¹⁵⁰Er in the g7/2–d5/2–d3/2–h11/2–s1/2 shell model with a Gaussian force

¹⁵⁰Er is modelled as 18 protons outside an inert ¹³²Sn core, in the finite basis of the orbits 0g7/2, 1d5/2, 1d3/2, 0h11/2 and 2s1/2 at ε = 0, 1, 2.4, 2.8 and 3 MeV. They interact only through the force v exp(−r₁₂²/(0.6 b)²), for oscillator orbitals of length b, with v = −60 MeV in spin singlets and 0 MeV in triplets. Bound the ground-state energy E, the lowest of 2.5×10⁷ levels.

Bounds are rounded outwards (lower ones down, upper ones up). Gaps come from the printed numbers, and each set of other percentages is rounded to sum to 100%, counting any unlisted rest.

Some diagonal elements of the interaction V, in MeV:
d5/2–d5/2, J = 0, 2, 4: −1.13, −0.32, −0.16
d5/2–d3/2, J = 1…4: 0, −0.16, 0, −0.64
d5/2–h11/2, J = 3…8: −0.57, −0.04, −0.23, −0.01, −0.13, 0
d3/2–d3/2, J = 0, 2: −0.75, −0.19
d3/2–h11/2, J = 4…7: −0.01, −0.10, −0.01, −0.35
h11/2–h11/2, J = 0, 2, 4, 6, 8, 10: −1.38, −0.45, −0.23, −0.16, −0.11, −0.08
Between J = 0 pairs in g7/2, d5/2, d3/2, h11/2, s1/2, V ≈ [−1.23, −0.54, −0.44, −1.22, −0.26; −0.54, −1.13, −0.92, −0.66, −0.41; −0.44, −0.92, −0.75, −0.54, −0.33; −1.22, −0.66, −0.54, −1.38, −0.32; −0.26, −0.41, −0.33, −0.32, −1.07].

Average over all determinants of (g7/2)⁸ (d5/2)⁶ (d3/2)⁴. Pair counts times means of the unrounded V are 28·(−0.2158) for g7/2–g7/2, 48·(−0.1498) for g7/2–d5/2, 32·(−0.1327) for g7/2–d3/2, 15·(−0.2786) for d5/2–d5/2, 24·(−0.2744) for d5/2–d3/2 and 6·(−0.2814) for d3/2–d3/2. With Σε = 15.6, this centroid gives E ≤ −14.33.

H is the sum over 153 pairs of V + (ε₁ + ε₂)/17, whose lowest eigenvalues are at least −3.334 (J = 0⁺), −1.472 (J = 2⁺), −0.985 (J = 0⁺), −0.868 (J = 4⁺) and −0.626 (J = 9⁻). So E ≥ 153·(−3.334) ≥ −510.11. By Yang's bound one pair state holds at most 18·16/(2·32) = 9/2 pairs, so filling the multiplets gives E ≥ (9/2)·(−3.334) + (45/2)·(−1.472) + (9/2)·(−0.985) + (81/2)·(−0.868) + 81·(−0.626) ≥ −138.42.

Minimizing ⟨H⟩ over two-body density matrices that obey necessary conditions gives a lower bound. Coupled to good angular momentum, the matrix has 160 entries. D, Q and G require ⟨O†O⟩ ≥ 0 for O = aa, a†a† and a†a, and T1 and T2 require ⟨O†O + OO†⟩ ≥ 0 for a†a†a† and a†a†a, in blocks labelled by the rank and parity of O. Where a row's optimum clearly violates a block not yet imposed, one is named.
conditions | blocks, largest size | E ≥ | gap | violated eigenvalue | time
D | 17, 9 | −509.99 | 17353% | G(1⁺): −11 | 30 ms
DQ | 34, 9 | −299.92 | 9956% | G(1⁺): −6.0 | 80 ms
DG | 37, 14 | −18.33 | 41% | Q(0⁺): −0.50 | 0.1 s
DQG | 54, 14 | −17.75 | 20% | T2(1/2⁺): −0.070 | 0.1 s
+T1 | 81, 37 | −17.71 | 19% | T2(1/2⁺): −0.045 | 1 s
+T2 | 112, 118 | −17.34 | 6.0% | – | 19 s
From above, Hartree–Fock (0.1 s) gives −14.33 and seniority 0 (105 states, 0.1 s) gives −17.17. So −17.34 ≤ E ≤ −17.17 MeV, with the lower bound from the +T2 row, whose own certificate isn't printed. Gaps to that upper bound are shares of 2.84 MeV, the trial state's gain below the centroid, and include that state's own error.

In the trial state, the DQG certificate's squares make up its gap of 0.58 MeV (G 55%, Q 34%, D 11%). Of its 20 G blocks, these matter most. Listed, from unrounded values, are the lowest eigenvalue at the DQ optimum, the MeV lost if the block is dropped, its squares' value in the trial state, and the main transitions in its leading square.
block | eigenvalue | loss | value | transitions
(1⁺) | −6.00 | 12 | 0.004 | 33% d5/2→d5/2, 17% g7/2→g7/2, 15% d3/2→d5/2
(3⁺) | −6.00 | 1.3 | 0.004 | 23% d5/2→d5/2, 22% g7/2→g7/2, 18% h11/2→h11/2
(2⁻) | −4.89 | 0.75 | 0.06 | 93% h11/2→g7/2, 7% g7/2→h11/2
(4⁻) | −5.55 | 0.41 | 0.06 | 41% h11/2→d3/2, 29% h11/2→g7/2, 16% h11/2→d5/2
(3⁻) | −5.33 | 0.37 | 0.08 | 63% h11/2→g7/2, 29% h11/2→d5/2, 6% d5/2→h11/2
(5⁺) | −5.52 | 0.17 | <0.001 | 30% g7/2→g7/2, 28% h11/2→h11/2, 26% d3/2→g7/2
(6⁻) | −5.55 | 0.17 | 0.01 | 28% h11/2→d5/2, 20% h11/2→s1/2, 18% s1/2→h11/2
(5⁻) | −5.55 | 0.10 | 0.02 | 63% h11/2→g7/2, 19% h11/2→d3/2, 6% d3/2→h11/2

The orbits' occupations (uncertified), and the number of pairs in the fullest J = 0 state, with I the total spin:
optimum | g7/2 | d5/2 | d3/2 | h11/2 | s1/2 | pairs | ⟨I²⟩
DQ | 4.90 | 3.24 | 2.00 | 6.87 | 1.00 | 91.12 | −3178.4
DQG | 7.50 | 5.33 | 2.29 | 2.53 | 0.35 | 2.62 | 0.006
+T1 | 7.51 | 5.31 | 2.27 | 2.57 | 0.34 | 2.63 | 0.02
+T2 | 7.53 | 5.29 | 2.16 | 2.65 | 0.38 | 2.75 | 0.9
Hartree–Fock | 8.00 | 6.00 | 4.00 | 0 | 0 | 1.00 | 0
seniority 0 | 7.49 | 5.23 | 2.07 | 2.81 | 0.40 | 2.90 | 0

With ⟨H⟩ ≤ −17.17 added, the last rung proves that the lowest state has, on average, 7.11 to 7.81 nucleons in g7/2, 4.74 to 5.71 in d5/2, 1.41 to 2.91 in d3/2, 1.66 to 3.63 in h11/2 and 0.07 to 0.89 in s1/2. So d3/2 holds at least 1.09 fewer than the 4 of simple filling.